Bosons with frustrated hopping on the zigzag chain at fixed chemical potential: moment bootstrap

Each site of the infinite zigzag chain (short bonds join i to i + 1, and long bonds i to i + 2) holds any number of bosons, n = b†b. A site has 2 short bonds and 2 long bonds.
H = Σ_short (b_i†b_j + h.c.) + ¼ Σ_long (b_i†b_j + h.c.) + 2 Σ n_i(n_i − 1) − (7/2) Σ n_i.
Bound e, the lowest energy per site over all particle numbers.

Bounds and proved ranges are rounded outwards (lower ends down, upper ends up). Gaps come from the rounded bounds.

For a first lower bound, dropping (b_i + b_j)†(b_i + b_j) ≥ 0 from every bond leaves 2n(n − 1) − 6n on each site. For n = 0, 1, 2, … this convex function starts 0, −6, −8, −6, 0, so e ≥ −8.

Trial states give the upper bounds −4.553 from a mean-field product with ⟨n⟩ = 1.59 and |⟨b⟩| = 1.09; −4.749 from a product of clusters of 4 sites; −4.776, −4.835, −4.839 and −4.840 from matrix-product states of bond dimension 2, 4, 8 and 12.

The bootstrap works with the moments of a large periodic lattice's ground state, which stays a ground state when averaged over the space group, complex conjugation and the global phase. Let 1 be a neighbour of site 0 across a short bond and 2 be a neighbour across a long bond, and average over the choices. Then
e = −(7/2)⟨n⟩ + 2⟨b†²b²⟩ + 2⟨b₀†b₁⟩ + ½⟨b₀†b₂⟩.
Minimizing this under constraints that the ground state obeys gives a lower bound. For any operators O, the matrix ⟨O†O′⟩ is positive (positivity), and ⟨[H, O]⟩ = 0 (stationarity). As no O can lower the energy, the matrix G(O, O′) = ½⟨O†[H, O′] + O′†[H, O]⟩ is positive too (stability). For example,
G(b, b) = (7/2)⟨n⟩ − 4⟨b†²b²⟩ − 2⟨b₀†b₁⟩ − ½⟨b₀†b₂⟩
G(b†, b†) = −7/2 + (9/2)⟨n⟩ + 4⟨b†²b²⟩ + 2⟨b₀†b₁⟩ + ½⟨b₀†b₂⟩
G(n, n) = −2⟨b₀†b₁⟩ − ½⟨b₀†b₂⟩
G(b², b²) = 3⟨b†²b²⟩ − 8⟨b†³b³⟩ − 4⟨b₀†²b₀b₁⟩ − ⟨b₀†²b₀b₂⟩
G(b†b², b†b²) = −½⟨b†²b²⟩ − (17/2)⟨b†³b³⟩ − 4⟨b†⁴b⁴⟩ − 4⟨b₀†²b₀b₁⟩ − ⟨b₀†²b₀b₂⟩ − 2⟨b₀†³b₀²b₁⟩ − ½⟨b₀†³b₀²b₂⟩
G(b†², b†²) = −6 + 36⟨n⟩ + 45⟨b†²b²⟩ + 8⟨b†³b³⟩ + 8⟨b₀†b₁⟩ + 2⟨b₀†b₂⟩ + 4⟨b₀†²b₀b₁⟩ + ⟨b₀†²b₀b₂⟩
G(b, b†b²) = −½⟨b†²b²⟩ − 4⟨b†³b³⟩ − 2⟨b₀†²b₀b₁⟩ − ½⟨b₀†²b₀b₂⟩

The first rung is positivity for the operators 1, b₀², b₀³, and b, b† and n on site 0 and its 4 neighbours. Later rungs add stationarity and stability, which grow with the moments in use, and these groups of operators with their adjoints (not counting any that the first rung has):
hops (8 operators): b_i†b_j, n_j on bonds at site 0
far (48 operators): b within seven steps
two-step (20 operators): b_i†b_k for two-step paths that contain site 0, other than the hops
cubics (42 operators): b_i, n_i b_i, n_i b_j, b_i†b_j² on the hops' bonds
pairs (17 operators): b_i², b_i b_j there
quartics (25 operators): b_i†²b_i², b_i†²b_i b_j, n_i n_j there
integers: ⟨O†(n₀ − m)(n₀ − m − 1)O′⟩ is positive, for m = 0…3 and O of degree 2 or less
Each dual certificate is checked in interval arithmetic. Its residual is controlled by a priori bounds ⟨b†ᵏbᵏ⟩ ≤ 2.5, 3.8, 4.5, 4.6, … for k = 1, 2, …, which follow from G(bᵏ, bᵏ) ≥ 0.

Each row keeps the earlier constraints. Where there was a choice, the first column shows the gap that each candidate would leave, and the best was taken. Gaps to −4.840 are relative to the size of the best trial state's hopping energy, which is 2.01.
gap if added | added | moments | largest matrix | e ≥ | gap | seconds (other candidates excluded)
– | first rung | 11 | 6 | −6.126 | 64% | 0.04
– | stationarity and stability | 17 | 6 | −6.126 | 64% | 0.03
hops 15%, far 64%, two-step 30%, cubics 22%, pairs 64%, quartics 45%, integers 58% | hops | 84 | 14 | −5.136 | 15% | 0.07
far 15%, two-step 11%, cubics 11%, pairs 13%, quartics 7.9%, integers 15% | quartics | 221 | 39 | −4.998 | 7.9% | 0.2
far 7.9%, two-step 4.8%, cubics 7.1%, pairs 7.9%, integers 7.4% | two-step | 407 | 59 | −4.937 | 4.8% | 0.5
far 4.8%, cubics 3.9%, pairs 4.8%, integers 3.6% | integers | 441 | 59 | −4.913 | 3.6% | 0.7
far 3.6%, cubics 2.6%, pairs 3.6% | cubics | 610 | 59 | −4.892 | 2.6% | 1
far 2.6%, pairs 2.5% | pairs | 610 | 59 | −4.891 | 2.5% | 1
– | far | 1191 | 59 | −4.890 | 2.5% | 5
The last rung has 175 stationarity equations. Its gap is 11%* without quartics, 9.3% without stability, 5.3% without two-step, 4.7% without hops, 3.9% without integers, 3.6% without cubics, 2.7% without stationarity, 2.6% without pairs and still 2.5% without far. An asterisk means that the solver stalled short of the optimum, and the entry is the best that was certified with those constraints or some of them.

Some optimal moments of the first and last rungs follow. They are uncertified, and quantities at an optimum use their unrounded values. Extremizing a moment on the last rung, with the energy held below the best trial state's, proves a range for it. A dash marks a first-rung moment that isn't in e, or a range that wasn't calculated.
moment | first rung | last rung | proved range
⟨n⟩ | 1.75 | 1.64 | 1.47 to 1.80
⟨b†²b²⟩ | 1.31 | 1.43 | 1.06 to 1.82
⟨b₀†b₁⟩ | −1.75 | −1.24 | −1.38 to −1.00
⟨b₀†b₂⟩ | 1.750 | 0.906 | –
⟨n₀n₁⟩ | – | 2.503 | –
⟨b†³b³⟩ | – | 0.379 | –
At the last optimum, G(b, b†b²)² ≤ G(b, b) G(b†b², b†b²) reads 0.157² ≤ 2.02 × 1.77. The density is strictly between 1 and 2, which excludes a Mott insulator of integer filling. In all, −4.890 ≤ e ≤ −4.840. Fitted to the last rung's moments, the operator A ≈ b₀ + 0.56n₀b₀ + 0.78 Σ_short b_j + 0.26 Σ_long b_j − 0.15n₀ Σ_short b_j + 0.022n₀ Σ_long b_j + 0.49 Σ_short n_j b_j + 0.014 Σ_long n_j b_j has ⟨A†A⟩ = 0.046 before rounding, against 1.6 for its first term alone, so its square is a nearly tight constraint.

With stationarity, stability, hops, quartics and two-step added, at other chemical potentials:
coefficient of Σ n | e ≥ | trial state's e | ⟨n⟩
−3/2 | −2.200 | −2.167 | 0.95 to 1.21
−5/2 | −3.419 | −3.349 | 1.16 to 1.57
−9/2 | −6.700 | −6.609 | 1.67 to 2.09
−11/2 | −8.716 | −8.623 | 1.92 to 2.35